Checking a proposed bound for a compass model in a field on a tetrahedron

Each site has a spin ½ with Pauli matrices X, Y, Z, and a string is a product of these. A bound on the lowest eigenvalue E₀ is claimed by adding the numbered lines. Is the proof sound, and is the claim true?
  (a) H = −Z₁Z₂ − Y₁Y₃ − X₁X₄ − X₂X₃ − Y₂Y₄ − Z₃Z₄ − 2Y₁ − 2Y₂ − 2Y₃ − 2Y₄
    (1) −2Y₁ ≥ −2
    (2) −Z₁Z₂ − 2Y₂ − X₂X₃ ≥ −√6, as these anticommute
    (3) −2Y₃ ≥ −2
    (4) −Y₁Y₃ ≥ −1
    (5) −X₁X₄ − Z₃Z₄ − 2Y₄ ≥ −√6, as these anticommute
    (6) −Y₂Y₄ ≥ −1
    Claim: E₀ ≥ −6 − 2√6
  (b) H = X₁X₂ + Y₁Y₃ + Z₁Z₄ + Z₂Z₃ + Y₂Y₄ + X₃X₄ − X₁ − X₂ − X₃ − X₄
    (1) X₃X₄ − X₃ − X₄ ≥ −1, as the strings commute, and their product keeps the three terms from all being negative
    (2) X₁X₂ − X₁ − X₂ ≥ −1, as one term is frustrated
    (3) Z₂Z₃ + Y₁Y₃ ≥ −√2, as these anticommute
    (4) Z₁Z₄ + Y₂Y₄ ≥ −√2, as these anticommute
    Claim: E₀ ≥ −2 − 2√2
  (c) H = −2X₁X₂ − 2Z₁Z₃ − 2Y₁Y₄ − 2Y₂Y₃ − 2Z₂Z₄ − 2X₃X₄ − Y₁ − Y₂ − Y₃ − Y₄
    (1) −Y₁ − 2X₁X₂ − 2Z₁Z₃ − 2Y₂Y₃ ≥ −√13, as these anticommute
    (2) −Y₂ ≥ −1
    (3) −Y₃ ≥ −1
    (4) −2X₃X₄ − 2Z₂Z₄ − 2Y₁Y₄ ≥ −2√3, as these anticommute
    (5) −Y₄ ≥ −1
    Claim: E₀ ≥ −3 − 2√3 − √13

Proved bounds are rounded outwards (lower ones down, upper ones up). Percentages come from the rounded numbers as printed.

(a) Line by line:
(1) (−2Y₁)² = 4, so the minimum is −2.
(2) (−Z₁Z₂ − 2Y₂ − X₂X₃)² = 6, so the minimum is −√6.
(3) (−2Y₃)² = 4, so the minimum is −2.
(4) (−Y₁Y₃)² = 1, so the minimum is −1.
(5) (−X₁X₄ − Z₃Z₄ − 2Y₄)² = 6, so the minimum is −√6.
(6) (−Y₂Y₄)² = 1, so the minimum is −1.
The left sides add up to H. So the proof is sound, and E₀ ≥ −6 − 2√6 ≥ −10.8990.

For an upper bound, take these blocks side by side (unnormalized, with Z = 1 on ↑):
  6|↑↑⟩ + 5i|↑↓⟩ + 5i|↓↑⟩ − 6|↓↓⟩ on sites 1 and 2, with ⟨X₁⟩ = ⟨X₂⟩ = 0, ⟨Y₁⟩ = ⟨Y₂⟩ = 60/61, ⟨Z₁Z₂⟩ = 11/61
  6|↑↑⟩ + 5i|↑↓⟩ + 5i|↓↑⟩ − 6|↓↓⟩ on sites 3 and 4, with ⟨X₃⟩ = ⟨X₄⟩ = 0, ⟨Y₃⟩ = ⟨Y₄⟩ = 60/61, ⟨Z₃Z₄⟩ = 11/61
A term's mean is the product of its parts' means in the blocks. This gives ⟨H⟩ = −11/61 − (60/61)·(60/61) − (60/61)·(60/61) − 11/61 − 2·(60/61) − 2·(60/61) − 2·(60/61) − 2·(60/61) ≤ −10.1644.

Hence −10.8990 ≤ E₀ ≤ −10.1644, a gap of 7.2% of the trial energy's depth below the spectrum's mean (at 0). Numerically (uncertified) E₀ ≈ −10.3310, so the lower bound has 77% of the slack.

(b) Line by line:
(1) (X₃X₄)(−X₃) = −X₄, so when the first two terms are negative the third is positive. The cheapest term to give up leaves −1.
(2) (X₁X₂)(−X₁) = −X₂, so when the first two terms are negative the third is positive. The cheapest term to give up leaves −1.
(3) (Z₂Z₃ + Y₁Y₃)² = 2, so the minimum is −√2.
(4) (Z₁Z₄ + Y₂Y₄)² = 2, so the minimum is −√2.
The left sides add up to H. So the proof is sound, and E₀ ≥ −2 − 2√2 ≥ −4.8285.

For an upper bound, start from the state with X₁ = X₂ = X₃ = X₄ = 1. With c = cos θ and s = sin θ, U = exp(iθG/2) has U†PU = cP + i·sPG if P anticommutes with G. Apply U in turn for
  G = Z₂Y₄, c₁ = 3/5, s₁ = 4/5
  G = Z₁Y₃, c₂ = 3/5, s₂ = 4/5
  G = Y₁Z₄, c₃ = 12/13, s₃ = −5/13
  G = Z₂Y₃, c₄ = 4/5, s₄ = −3/5
Only products of the fixed strings have nonzero means in the starting state, so ⟨X₁X₂⟩ = ⟨X₃X₄⟩ = c₁c₂c₃c₄ = 432/1625, ⟨Y₁Y₃⟩ = −s₂ = −4/5, ⟨Z₁Z₄⟩ = c₂s₃ = −3/13, ⟨Z₂Z₃⟩ = c₂s₄ = −9/25, ⟨Y₂Y₄⟩ = −s₁c₃c₄ − s₂s₃s₄ = −252/325, ⟨X₁⟩ = c₂c₃ = 36/65, ⟨X₂⟩ = c₁c₄ = 12/25, ⟨X₃⟩ = c₂c₄ = 12/25, ⟨X₄⟩ = c₁c₃ = 36/65. This gives ⟨H⟩ = 432/1625 − 4/5 − 3/13 − 9/25 − 252/325 + 432/1625 − 36/65 − 12/25 − 12/25 − 36/65 = −6016/1625 ≤ −3.7021.

Hence −4.8285 ≤ E₀ ≤ −3.7021, a gap of 30% of the trial energy's depth below the spectrum's mean (at 0). Numerically E₀ ≈ −4.2056, so the lower bound has 55% of the slack.

(c) Line by line:
(1) Y₁ and Y₂Y₃ commute, and leave the cross term 2(−Y₁)(−2Y₂Y₃) = 4Y₁Y₂Y₃. The square is 13 + 4Y₁Y₂Y₃, so the minimum is −√17, not −√13.
(2) (−Y₂)² = 1, so the minimum is −1.
(3) (−Y₃)² = 1, so the minimum is −1.
(4) (−2X₃X₄ − 2Z₂Z₄ − 2Y₁Y₄)² = 12, so the minimum is −2√3.
(5) (−Y₄)² = 1, so the minimum is −1.
The left sides add up to H. With line (1) corrected, the argument proves only E₀ ≥ −√17 − 1 − 1 − 2√3 − 1 = −3 − 2√3 − √17 ≥ −10.5873, against the claimed −3 − 2√3 − √13 ≈ −10.0697.

For an upper bound, start from the state with Y₁ = Y₂ = Y₃ = Y₄ = 1. Apply U in turn for
  G = X₃Z₄, c₁ = 24/25, s₁ = 7/25
  G = X₁Z₂, c₂ = 24/25, s₂ = 7/25
  G = Z₂X₄, c₃ = 24/25, s₃ = −7/25
  G = Z₁X₃, c₄ = 24/25, s₄ = −7/25
Then ⟨X₁X₂⟩ = s₂c₃c₄ + s₁s₃s₄ = 7/25, ⟨Z₁Z₃⟩ = −c₁s₄ = 168/625, ⟨Y₁Y₄⟩ = ⟨Y₂Y₃⟩ = c₁c₂c₃c₄ = 331776/390625, ⟨Z₂Z₄⟩ = −c₁s₃ = 168/625, ⟨X₃X₄⟩ = s₁ = 7/25, ⟨Y₁⟩ = c₂c₄ = 576/625, ⟨Y₂⟩ = c₂c₃ = 576/625, ⟨Y₃⟩ = c₁c₄ = 576/625, ⟨Y₄⟩ = c₁c₃ = 576/625. This gives ⟨H⟩ = −2·(7/25) − 2·(168/625) − 2·(331776/390625) − 2·(331776/390625) − 2·(168/625) − 2·(7/25) − 576/625 − 576/625 − 576/625 − 576/625 ≤ −9.2789. That does not contradict the claim.

On any set of mutually anticommuting strings P, Σ⟨P⟩² ≤ 1, because the operator Σ⟨P⟩P has the mean Σ⟨P⟩² and squares to that same number. These inequalities can be added with weights. The weighted sets
  1 × {X₁X₂, Z₁Z₃, Y₁}
  2 × {Z₁Z₃, Y₂Y₃, X₃X₄}
  1 × {Z₁Z₃, X₃X₄, Y₃}
  1 × {X₁X₂, Z₂Z₄, Y₂}
  1 × {Z₂Z₄, X₃X₄, Y₄}
  2 × {X₁X₂, Y₁Y₄, Z₂Z₄}
add up to 4⟨X₁X₂⟩² + 4⟨Z₁Z₃⟩² + 2⟨Y₁Y₄⟩² + 2⟨Y₂Y₃⟩² + 4⟨Z₂Z₄⟩² + 4⟨X₃X₄⟩² + ⟨Y₁⟩² + ⟨Y₂⟩² + ⟨Y₃⟩² + ⟨Y₄⟩² ≤ 8. By Cauchy–Schwarz, with each squared coupling divided by its coefficient in that sum,
  ⟨H⟩² ≤ 8·(4/4 + 4/4 + 4/2 + 4/2 + 4/4 + 4/4 + 1 + 1 + 1 + 1) = 96,
so E₀ ≥ −4√6 ≥ −9.7980. The claim is true, though its proof was not sound.

Hence −9.7980 ≤ E₀ ≤ −9.2789, a gap of 5.6% of the trial energy's depth below the spectrum's mean (at 0). Numerically E₀ ≈ −9.3717, so the lower bound has 82% of the slack.